Moment hierarchy for the spin-1/2 XY model on the bond-decorated tungsten carbide net

Spins 1/2 with Pauli matrices X, Y, Z sit on the infinite tungsten carbide net with an extra site on every bond. Its 3D cell has eight sites (A1, A2, B1 to B6), and B5(0,1,1) is B5 shifted by (0,1,1) cells. Each cell's twelve bonds are equivalent, with J = 1: A1–B1, A1–B2, A1–B3, A1–B4, A1–B5(0,1,1), A1–B6(−1,0,0), A2–B1, A2–B2(0,0,−1), A2–B3(1,0,−1), A2–B4(0,−1,0), A2–B5, A2–B6.
H = Σ J (XᵢXⱼ + YᵢYⱼ) counts each bond once. Bound the ground-state energy per site, e.

Bounds and proved ranges are rounded outwards (lower ends down, upper ends up). Gaps and percentages come from the printed numbers.

Let t be the mean of ⟨XX + YY⟩ over the bonds. Then e = 1.5 t. Averaged over spin rotations about z, a bond has ⟨XX⟩ = ⟨YY⟩ = t/2. Squares give a first bound. Products are symmetrized, so that anticommuting strings cancel, and a string outside H is bounded by ±1.
Call A1 site 0 and B1, B2, B3, B4, B6(−1,0,0), B5(0,1,1) sites 1 to 6, with T₁ = X₀X₁+X₀X₂+X₀X₃+X₀X₄+X₀X₅+X₀X₆+Y₀Y₁+Y₀Y₂+Y₀Y₃+Y₀Y₄+Y₀Y₅+Y₀Y₆. For V = 9.2 + T₁,
  0 ≤ V² = 84.64 + 18.4 T₁ + T₁².
On average T₁ = 6t and T₁² ≤ 84, so 110.4 t ≥ −168.64.
Multiplying by 0.01359 gives e ≥ −2.29182 + R, with the remainder R = −0.00034 t (rounded away from zero). Since t ≤ 2, R ≥ −0.00068. So e ≥ −2.2925.

Any state bounds e from above. These repeat a unit along the given cell vectors, perhaps with commuting or disjoint gates on top, so that interval arithmetic can evaluate them on the infinite lattice.
optimized unit | repeated by | e ≤
eight unentangled spins | (1,0,0) (0,1,0) (0,0,1) | −1.5 + 10⁻⁶
eight spins with 12 commuting gates exp(−iθSᶻSᶻ), one a bond, in local axes | (1,0,0) (0,1,0) (0,0,1) | −1.6249
one 16-site cluster | (1,1,−1) (1,0,0) (0,1,1) | −1.5874
one 16-site cluster joined by four 4-site gates | (1,1,−1) (1,0,0) (0,1,1) | −1.6303

The matrix ⟨P†Q⟩ over any list of operators is positive semidefinite in every state. A ground state averaged over symmetries keeps its energy, so entries can be equated under translations and 24 point operations, and many vanish or coincide by spin symmetries and time reversal. Optimizing over the remaining entries, or moments, is a semidefinite program, whose dual certificate is verified in interval arithmetic. Lists are centred on A1 and B1, with 1 included, and reach is the sum of an operator's sites' distances from the centre, in bonds. For example, with A1, B1, B2, B3 as sites 0 to 3, the matrix's real part includes
P \ Q | X₀ | X₁ | X₂ | iZ₀Y₂ | iZ₀Y₃
X₀ | 1 | (1/2)t | (1/2)t | (1/2)t | (1/2)t
X₁ | (1/2)t | 1 | ⟨X₁X₂⟩ | 0 | 0
X₂ | (1/2)t | ⟨X₁X₂⟩ | 1 | −⟨Z₀Z₂⟩ | 0
iZ₀Y₂ | (1/2)t | 0 | −⟨Z₀Z₂⟩ | 1 | ⟨Y₂Y₃⟩
iZ₀Y₃ | (1/2)t | 0 | 0 | ⟨Y₂Y₃⟩ | 1

rung | operators added (how many at each centre) | moments | e ≥ | relative gap to −1.6303 | seconds
1 | X, Y, Z to reach 1 (21+9); H's own bond strings to reach 1 (12+4) | 10 | −2.1214 | 30% | <0.1
2 | X, Y, Z to reach 3 (129+69); H's own bond strings to reach 5 (84+44) | 228 | −2.1214 | 30% | 0.1
3 | other Pauli strings on bonds to reach 3 (84+84) | 371 | −1.7030 | 4.5% | 0.3
4 | products of spins two steps apart to reach 2 (189+99) | 872 | −1.6679 | 2.3% | 1
5 | three-spin products to reach 2 (405+27) | 1152 | −1.6663 | 2.2% | 3
6 | X, Y, Z to reach 5 (459+297); H's own bond strings to reach 7 (144+144); other Pauli strings on bonds to reach 5 (294+154) | 4469 | −1.6526 | 1.4% | 44
Three-spin products live on connected triples.

Starting from rung 5's −1.6663, each group of operators is either dropped or extended by one shell, and the extensions' gains were used to choose rung 6:
operators | e ≥ if dropped | next reach (how many) | moments | e ≥ if extended
X, Y, Z | −1.6824 | 4 (189+207) | 1701 | −1.6571
H's own bond strings | −1.6674 | 7 (144+144) | 1639 | −1.6656
other Pauli strings on bonds | −1.6727 | 5 (294+154) | 1898 | −1.6577
products of spins two steps apart | −1.6768 | not run | – | –
three-spin products | −1.6679 | 3 (567+297) | 1421 | −1.6647
Dropping X, Y, Z costs most, 0.0161 or 45% of that rung's gap. Of the extensions that were run, that of X, Y, Z gains most, 0.0092 or 26% of that rung's gap. Adding other Pauli strings on bonds gained 0.4184 at first, but only 0.0064 of that is lost by dropping them now.

Rung 6 raises the −2.2925 worked out above to −1.6526, with a separate certificate that isn't printed. So −1.6526 ≤ e ≤ −1.6303, which is 0.1303 to 0.1526 below the unentangled state's −1.5. Quantum Monte Carlo on 1728 sites at temperature 1/10 gives an uncertified −1.6390 ± 0.0003, 61% of the way from the lower bound to the upper. Minimizing and maximizing a mean under rung 5 and e ≤ −1.6303 bounds it too.
symmetry-averaged mean | rung 6, uncertified | proved range
XX on A1–A2 (2 steps) | 0.426 | 0.326 to 0.510
XX on A1–B6 (3 steps) | −0.438 | −0.533 to −0.326
XX on A1–B1(0,0,1) (3 steps) | −0.439 | −0.546 to −0.287
XX on A1–A1(1,0,0) (4 steps) | 0.407 | 0.188 to 0.573
XX on A1–A1(0,0,1) (4 steps) | 0.409 | 0.096 to 0.610